Band gap of a local-pseudopotential model of virtual-crystal In0.5Al0.5As in the zincblende structure

The lattice is face-centred cubic (F4̄3m), with a = 5.85 Å. In conventional axes, a primitive cell has In0.5Al0.5 at (0, 0, 0), and As at (1/4, 1/4, 1/4). Reciprocal vectors G = (h, j, l) have integer entries that are all even or all odd, and a position τ has phase G·τ = 2π(hτ₁ + jτ₂ + lτ₃).

In eV, an electron has H = 4.4 |k + G|² + V, where |G|² = h² + j² + l², with no spin–orbit coupling and no cutoff on G. V(G) is the mean of w exp(−iG·τ) over the two atoms' positions τ. The model's form factors w vanish except at these G and their images under symmetry:

G | G² | w of In0.5Al0.5 | w of As
(1, 1, 1) | 3 | −1.97 | −4.01
(2, 0, 0) | 4 | −1.39 | −2.89
(2, 2, 0) | 8 | 0.5 | −0.14
(3, 1, 1) | 11 | 0.95 | 0.68

The lowest four bands Eₙ(k) are filled. Bound the gap Δ = min E₅(k) − max E₄(k) over the whole zone.

Bounds on V, |k| and the bands are rounded outwards (lower ones down, upper ones up), and scaled squared distances up. Unless stated otherwise, percentages and bounds on Δ come from the printed numbers.

Each species' structure factor gives the Fourier coefficients:

G | count | Σ exp(−iG·τ), In0.5Al0.5 | Σ exp(−iG·τ), As | V(G)
(1, 1, 1) | 8 | 1 | i | −0.985 − 2.005i
(2, 0, 0) | 6 | 1 | −1 | 0.75
(2, 2, 0) | 12 | 1 | 1 | 0.18
(3, 1, 1) | 24 | 1 | −i | 0.475 − 0.34i

With their counts, the sizes add up to about 38.6, and subdividing the cell proves V ≥ −16.7. Symmetry and time reversal leave 1/48 of the zone, a polyhedron with corners Γ = (0, 0, 0), L = (1/2, 1/2, 1/2), X = (1, 0, 0), U = (1, 1/4, 1/4), K = (3/4, 3/4, 0) and W = (1, 1/2, 0). There |k| ≤ 1.119, so beyond a cutoff H ≥ d(G) = 4.4(|G| − 1.119)² − 16.7. Once every d exceeds 14, the Ritz matrix minus Σ V|G⟩⟨G|V/(d − 14) over omitted waves (Schur) is a lower matrix, whose levels below 14 eV are lower bounds. Where a coarse search puts the edges, the two matrices give:

waves | next G² | least d | E₄ at Γ | E₅ at Γ
27 | 11 | 5 | ≤ 8.21, no lower bound | ≤ 9.94, no lower bound
59 | 16 | 20 | [7.60, 7.85] | [9.40, 9.62]
137 | 27 | 56 | [7.783, 7.799] | [9.558, 9.572]
283 | 43 | 113 | [7.792517, 7.792589] | [9.566143, 9.566196]

With 283 waves, the main points of the zone have these levels.

k | levels for V = 0 | lower bands, roughly | E₄ | E₅
Γ | 0, 13.20 (×8) | −3.5, 7.8, 7.8 | [7.79, 7.80] | [9.56, 9.57]
L | 3.30 (×2), 12.10 (×6) | −2.3, 2.5, 7.0 | [7.00, 7.01] | [9.83, 9.84]
X | 4.40 (×2), 8.80 (×4) | −1.8, 2.5, 5.8 | [5.80, 5.82] | [9.85, 9.86]
W | 5.50 (×4), 14.30 (×4) | −1.7, 2.7, 5.0 | [5.30, 5.31] | [12.62, 12.63]
U | 4.95 (×3), 9.35 (×2) | −1.8, 2.7, 4.8 | [6.14, 6.15] | [10.41, 10.42]

In between, H(k) − 4.4|k|² is affine in k. So on a tetrahedron, the top Ritz value in the centre's four valence states is convex, and its corner values bound E₄ from above. For E₅, add to the lower matrix a large multiple of the projector on the centre's four lowest states. That has rank four, so the least eigenvalue μ is still at most E₅. For any point c, μ − 4.4|k − c|² is concave in k, so its least value at the corners bounds the whole cell. With rounded entries, twelve tetrahedra give E₅ ≥ 8.87:

corners (worst 6 cells) | μ there | c | 4.4 × squared distance to c | least difference
(1/2, 1/4, 0), L, U, W | 11.34, 8.94, 9.96, 12.15 | (0.6, 0.45, 0.45) | 1.12, 0.07, 1.06, 1.61 | 8.87
(1/2, 1/4, 0), L, K, W | 11.33, 8.95, 10.03, 12.13 | (0.54, 0.54, 0.41) | 1.12, 0.05, 1.13, 1.68 | 8.90
Γ, (1/2, 0, 0), (1/2, 1/8, 1/8), (1/2, 1/4, 0) | 8.96, 10.44, 10.84, 11.24 | Γ | 0, 1.10, 1.24, 1.38 | 8.96
(1/2, 1/8, 1/8), L, U, (1/2, 1/4, 0) | 10.85, 9.07, 10.05, 11.23 | (0.6, 0.45, 0.45) | 0.98, 0.07, 1.06, 1.12 | 8.99
Γ, (1/4, 1/4, 1/4), (1/2, 1/8, 1/8), (1/2, 1/4, 0) | 8.99, 9.90, 10.87, 11.29 | Γ | 0, 0.83, 1.24, 1.38 | 8.99
Γ, (1/4, 1/4, 1/4), (3/8, 3/8, 0), (1/2, 1/4, 0) | 9.00, 9.95, 11.43, 11.48 | Γ | 0, 0.83, 1.24, 1.38 | 9.00

Conversely, E₄ ≥ 7.792517 at Γ and E₅ ≤ 9.566196 there too, so Δ ≤ 1.773679. The slack is the distance to that, as a share of its size. Now bisect the worst cell repeatedly, each half keeping its parent's bound if that is better. Here the corner values and distances aren't rounded.

tetrahedra | max E₄ ≤ | min E₅ ≥ | Δ ≥ | slack | time
3 + 3 | 11.37 | 7.96 | −3.41 | 292% | 0.4 s
12 + 12 | 9.06 | 8.88 | −0.18 | 110% | 2.2 s
50 + 50 | 7.95 | 9.35 | 1.40 | 21% | 12 s
200 + 200 | 7.7958 | 9.5661 | 1.7703 | 0.19% | 56 s
600 + 200 | 7.79260 | 9.56614 | 1.77354 | 0.0078% | 67 s

So 1.77354 ≤ Δ ≤ 1.773679 eV in this model. Before rounding, the cutoff's uncertainty in the two levels behind the upper bound makes up nearly all of this interval. Discarding the cells whose bounds rule them out puts the maximum within 0.24 of Γ and the minimum within 0.0022 of Γ, up to symmetry. The direct gap at Γ is at most 9.566196 − 7.792517 = 1.773679, and so within 0.000139 of Δ.

Measured from E₄ at Γ, band 5 at three of these points depends on the form factors as follows.

w set to 0 at | Γ | L | X
no shell | [1.76, 1.78] | [2.03, 2.05] | [2.05, 2.07]
G² = 3 | [0.00, 0.01] | [−0.61, −0.60] | [−3.66, −3.65]
G² = 4 | [1.69, 1.70] | [1.19, 1.20] | [0.87, 0.88]
G² = 8 | [1.21, 1.22] | [1.78, 1.79] | [2.02, 2.03]
G² = 11 | [0.00, 0.01] | [0.29, 0.30] | [0.86, 0.87]